Is there a gap in a four-state chain with the moves 03 ↔ 30 and 22 ↔ 31?

Each site of an infinite chain has the states |0⟩, |1⟩, |2⟩, |3⟩, and H = Σhᵢ, where hᵢ acts on 2 consecutive sites as P₁ + P₂ + P₃, with orthogonal projectors on
P₁: 2|03⟩ − 3|30⟩
P₂: 2|22⟩ + |31⟩
P₃: the span of |01⟩, |10⟩, |33⟩
Bound Δ, the infimum of the positive spectrum over all finite defects and domain walls between zero-energy states.

All bounds are rounded outwards (lower ones down, upper ones up). The percentage width comes from the printed bounds.

The moves conserve the counts 2N(1) + N(2) and N(1) − N(3). Up to period 3, the repeating patterns on which no term acts are 0, 1, 02, 12, 23, 002, 112 and 132.

Upper bounds. H maps a finite defect in such patterns only to other shapes and positions of it, and any positive level among these is at least Δ (z is the Bloch phase per step, tried at ±1). A search of hundreds of defects for low levels gave these examples:
- …111 3 111… and …111 22 111… form a closed class, which stays in place. On it 5H = [[1,2], [2,4]]. Here there is 1 zero mode, and the next level is 1.
- …000 3 000… only hops, in steps of 1. On it 13H = 13 − 6z − 6z⁻¹. At z = 1 this is 1/13.
- …0202 3 111…, …0202 22 111…, …2020 312 111… and …0202 3012 111… form a closed class, which stays in place. On it 65H = [[13,26,0,0], [26,104,26,0], [0,26,33,−30], [0,0,−30,110]]. Here the lowest level is at most 0.0495365, a root of 325x⁴ − 1300x³ + 1497x² − 394x + 16.

On 3 sites, h₁+h₂ splits the strings on which it acts into connected classes:
001 (and 11 more with this spectrum): 1
003 030 300: [[4,−6,0], [−6,13,−6], [0,−6,9]]/13, eigenvalues 0, 7/13, 19/13
010 (and 2 more with this spectrum): 2
022 031 301: [[52,26,0], [26,33,−30], [0,−30,110]]/65, characteristic polynomial (x − 1)(65x² − 130x + 16), eigenvalues (65 − 7√65)/65, 1, (65 + 7√65)/65
032 302 (and 4 more with this spectrum): [[4,−6], [−6,9]]/13, eigenvalues 0, 1
033 303 330: [[17,−6,0], [−6,13,−6], [0,−6,22]]/13, eigenvalues 7/13, 19/13, 2
103 130: [[17,−6], [−6,9]]/13, characteristic polynomial 13x² − 26x + 9, eigenvalues (13 − 2√13)/13, (13 + 2√13)/13
220 310 (and 1 more with this spectrum): [[4,2], [2,6]]/5, characteristic polynomial 5x² − 10x + 4, eigenvalues (5 − √5)/5, (5 + √5)/5
222 231 312: [[8,2,2], [2,1,0], [2,0,1]]/5, eigenvalues 0, 1/5, 9/5

Lower bounds. Let εₘ be the least nonzero level of m consecutive terms with open ends. Terms more than 1 apart commute, so their products are ≥ 0, and ‖h‖ ≤ 1. Squaring the block and adding its translates, as Knabe did, then gives Δ ≥ (mεₘ − 1)/(m − 1), which no length below makes positive. More flexibly, a semidefinite program makes Σᵢⱼhᵢhⱼ/(m − |i − j|) − γΣhᵢ/m + Y⊗1 − 1⊗Y ≥ 0 on the block, where Y acts on the excited states of m − 1 terms, within each class of strings that they connect. Over all translates Y cancels and only distant products are missing, so H² ≥ γH and Δ ≥ γ.
m | largest matrix | εₘ ≥ | in the class of | unknowns in Y | γ | seconds
2 | 3 | 0.1317 | 022 | 5 | fails (≈ −0.60) | 0.02
3 | 6 | 0.0495 | 0222 | 47 | fails (≈ −0.042) | 0.06
4 | 10 | 0.0495 | 02221 | 299 | 0.0221 | 1
5 | 20 | 0.0495 | 020222 | 1669 | 0.0495364 | 5

What mattered at m = 5. Each version of that inequality is limited by a worst block state (uncertified), whose products at distance 0, 1, … add up to about the best γ, in units of its energy. With Y = 0 it has 14, 29, 30, 21, 6% of its energy on successive terms (averaged over degenerate states), whereas Y forces equal shares.
version | % of its energy in the leading parts of h | products by distance | γ
Y = 0 | P₂: 44, P₁: 32, P₃: 24 | 1.000, −1.188, ≈0, ≈0, ≈0 | none
no products beyond distance 1 | P₂: 96, P₃: 4 | 1.000, −1.191 | none
full | P₂: 44, P₁: 32, P₃: 24 | 1.0000, −0.9505, ≈0, ≈0, ≈0 | 0.0495364

So 0.0495364 ≤ Δ ≤ 0.0495365, a width of under 0.001% of the upper bound.